An electron around a charged core in a spherical shell with Robin walls: local-energy bounds

In effective atomic units, H = −½∇² − 1/r acts in the 3D continuum region 1 < r < 2, with ∂ψ/∂r = 2ψ at r = 1 and ∂ψ/∂r = 0.25ψ at r = 2. Bound E, the lowest level with ℓ = 1, from both sides. Levels are counted within that sector.

Bounds, including intermediate ones, are rounded outwards (lower ones down, upper ones up). Gaps and shortfalls come from the printed numbers.

Since −1/r ≥ −1, and the lowest level without it is at least 0.3803, E ≥ −0.6197.

Put r = 1 + x and write the radial function as f(x)/r. On 0 < x < 1,
  Hf = [−(1 + 2x + x²)f″ − 2x f]/(2 + 4x + 2x²).
The boundary conditions are f′(0) = 3f(0) and f′(1) = (3/4)f(1). If f > 0 inside, E lies between the extremes of the local energy e = Hf/f (Barta).

Degree 1 allows:
  f = 1 + 3x,
  f′ = 3,
  f″ = 0,
  e = (−x − 3x²)/(1 + 5x + 7x² + 3x³).
Expand both polynomials in x^j(1 − x)^(3 − j):
j | numerator | denominator | ratio
0 | 0 | 1 | 0.000
1 | −1 | 8 | −0.125
2 | −5 | 20 | −0.250
3 | −4 | 16 | −0.250
The denominators are positive, so f has no other zero and e is a weighted mean of the ratios. Rows 2 and 0 prove −0.250 ≤ E ≤ 0.000.

Degree 3 does better:
  f = 41 + 123x + 9x² − 5x³,
  f′ = 123 + 18x − 15x²,
  f″ = 18 − 30x,
  e = (−9 − 44x − 102x² + 6x³ + 5x⁴)/(41 + 205x + 296x² + 136x³ − x⁴ − 5x⁵).
Expand both polynomials in x^j(1 − x)^(5 − j):
j | numerator | denominator | ratio
0 | −9 | 41 | −0.2195
1 | −89 | 410 | −0.2171
2 | −368 | 1526 | −0.2412
3 | −654 | 2664 | −0.2455
4 | −510 | 2184 | −0.2335
5 | −144 | 672 | −0.2143
Rows 3 and 5, rounded outwards, prove −0.2455 ≤ E ≤ −0.2142. Subdivision sharpens that to −0.2371 ≤ E ≤ −0.2142, with e least near x = 0.43.

The next level in the sector is Δ ≈ 6.64 higher. Polynomials fitted to flatten e about a numerical solution's energy, checked exactly, give:
degree | lower | upper | gap/Δ | seconds
3 | −0.238 | −0.213 | 0.0038 | 0.006
5 | −0.2293 | −0.2257 | 5.4e-4 | 0.009
7 | −0.22751 | −0.22730 | 3.2e-5 | 0.01
9 | −0.2274041 | −0.2273947 | 1.4e-6 | 0.01
12 | −0.227399408 | −0.227399326 | 1.2e-8 | 0.02

At E ≈ −0.2274 the eigenfunction's series begins 1 + 3x + 0.227x² − 0.106x³, and f/41 begins 1 + 3x + 0.220x² − 0.122x³. The printed f of degree 3 has ⟨r⟩ ≈ 1.681, against 1.681 for the eigenfunction (both uncertified). Its bounds are 0.0034 Δ apart, while its mean energy is only 6.1e-7 Δ above E (from unrounded values). The comparison bound falls short of the best upper bound by 0.059 Δ (potential's minimum).

Local-energy bounds on the lowest level at four values of ℓ:
ℓ | lower | upper
0 | −0.6120 | −0.6119
1 | −0.2274 | −0.2273
2 | 0.5251 | 0.5252
3 | 1.6191 | 1.6192
So E lies above the lowest level of ℓ = 0, and below every level of ℓ = 2 and 3.